Frustrating spins 1/2 on a pair of 5-rings joined by one bond

All 10 sites have spin s = 1/2. H = Σ J Sᵢ·Sⱼ over 11 bonds:
J = 1 on 1–2, 1–5, 2–3, 4–5, 6–7, 6–10, 7–8, 9–10
J = −1 on 1–6
J = x on 3–4, 8–9
As x rises from 0, bound the first point x* at which the ground state's total spin changes.

Bounds are rounded outwards (lower ones down, upper ones up), and the intercepts and slopes of the states' lines are rounded up. Percentages come from the printed bounds.

Write H = A + xB. For x ≤ 0, Lieb–Mattis applies to the sublattices {1,3,4,6,8,9} and {2,5,7,10}, of spins 6×1/2 = 3 and 4×1/2 = 2, so S = 1. Let E be the lowest energy with S = 1, and F that of the other 5 sectors. Certified diagonalization (<0.1 s) gives, at x = 0:
S | multiplets | energy ≥ | slope ⟨B⟩ ≤
0 | 42 | −3.747 | 0.344
1 | 90 | −3.988 | 0.248
2 | 75 | −2.872 | 0.392
3 | 35 | −1.704 | 0.499
4 | 9 | −0.060 | 0.501
The one sector left out has energy ≥ 1.749.

Split B into solvable pieces:
  S₃·S₄ ≥ −(1/2)×(1/2 + 1) = −0.75; likewise S₈·S₉
So B ≥ −2×0.75 = −1.5. By Weyl, F ≥ −3.747 − 1.5x while E's state at x = 0 gives E ≤ −3.987 + 0.248x, so x* ≥ 0.24/1.748 ≥ 0.137.

E and F are concave, so they lie above their chords and below their states' lines ⟨A⟩ + x⟨B⟩. The spin holds while one of E's lines is under F's chords, and has changed once one of F's lines is under E's chords. A coarse scan first finds the spin changed at x = 1, so start there.
x = 1: E ≥ −3.909 with line −3.753 − 0.155x, and F ≥ −3.94 (S = 0) with line −3.154 − 0.784x.
  −3.987 + 0.248x minus F's chord is −0.24 at 0 and 0.201 at 1, so x* ≥ 1×0.24/0.441 ≥ 0.54.
  −3.154 − 0.784x minus E's chord is 0.834 at 0 and −0.029 at 1, so x* ≤ 1×0.834/0.863 ≤ 0.97.
x = 0.8: E ≥ −3.89 with line −3.855 − 0.041x, and F ≥ −3.79 (S = 0) with line −3.214 − 0.718x.
  [0, 0.8] is safe: at worst, at 0.8, −3.887 < −3.790.
  −3.753 − 0.155x minus F's chord is −0.087 at 0.8 and 0.032 at 1, so x* ≥ 0.8 + 0.2×0.087/0.119 ≥ 0.946.
  −3.154 − 0.784x minus E's chord is 0.1088 at 0.8 and −0.029 at 1, so x* ≤ 0.8 + 0.2×0.1088/0.1378 ≤ 0.958.
x = 0.965: E ≥ −3.9037 with line −3.7738 − 0.1344x, and F ≥ −3.9123 (S = 0) with line −3.1664 − 0.7727x.
  −3.7738 − 0.1344x minus F's chord is −0.09132 at 0.8 and 0.008804 at 0.965, so x* ≥ 0.8 + 0.165×0.09132/0.100124 ≥ 0.9504.
  −3.1664 − 0.7727x minus E's chord is 0.10544 at 0.8 and −0.0083555 at 0.965, so x* ≤ 0.8 + 0.165×0.10544/0.1137955 ≤ 0.9529.

So 0.9504 ≤ x* ≤ 0.9529. The width is 0.26% of the lower end, and Weyl's bound reached 14% of that end. Classical spins start to cant near 0.250. Further diagonalization finds a ground state with S = 0 at x = 0.955 and 1; S = 1 at x = 1.5, 2, 3, 5 and 10.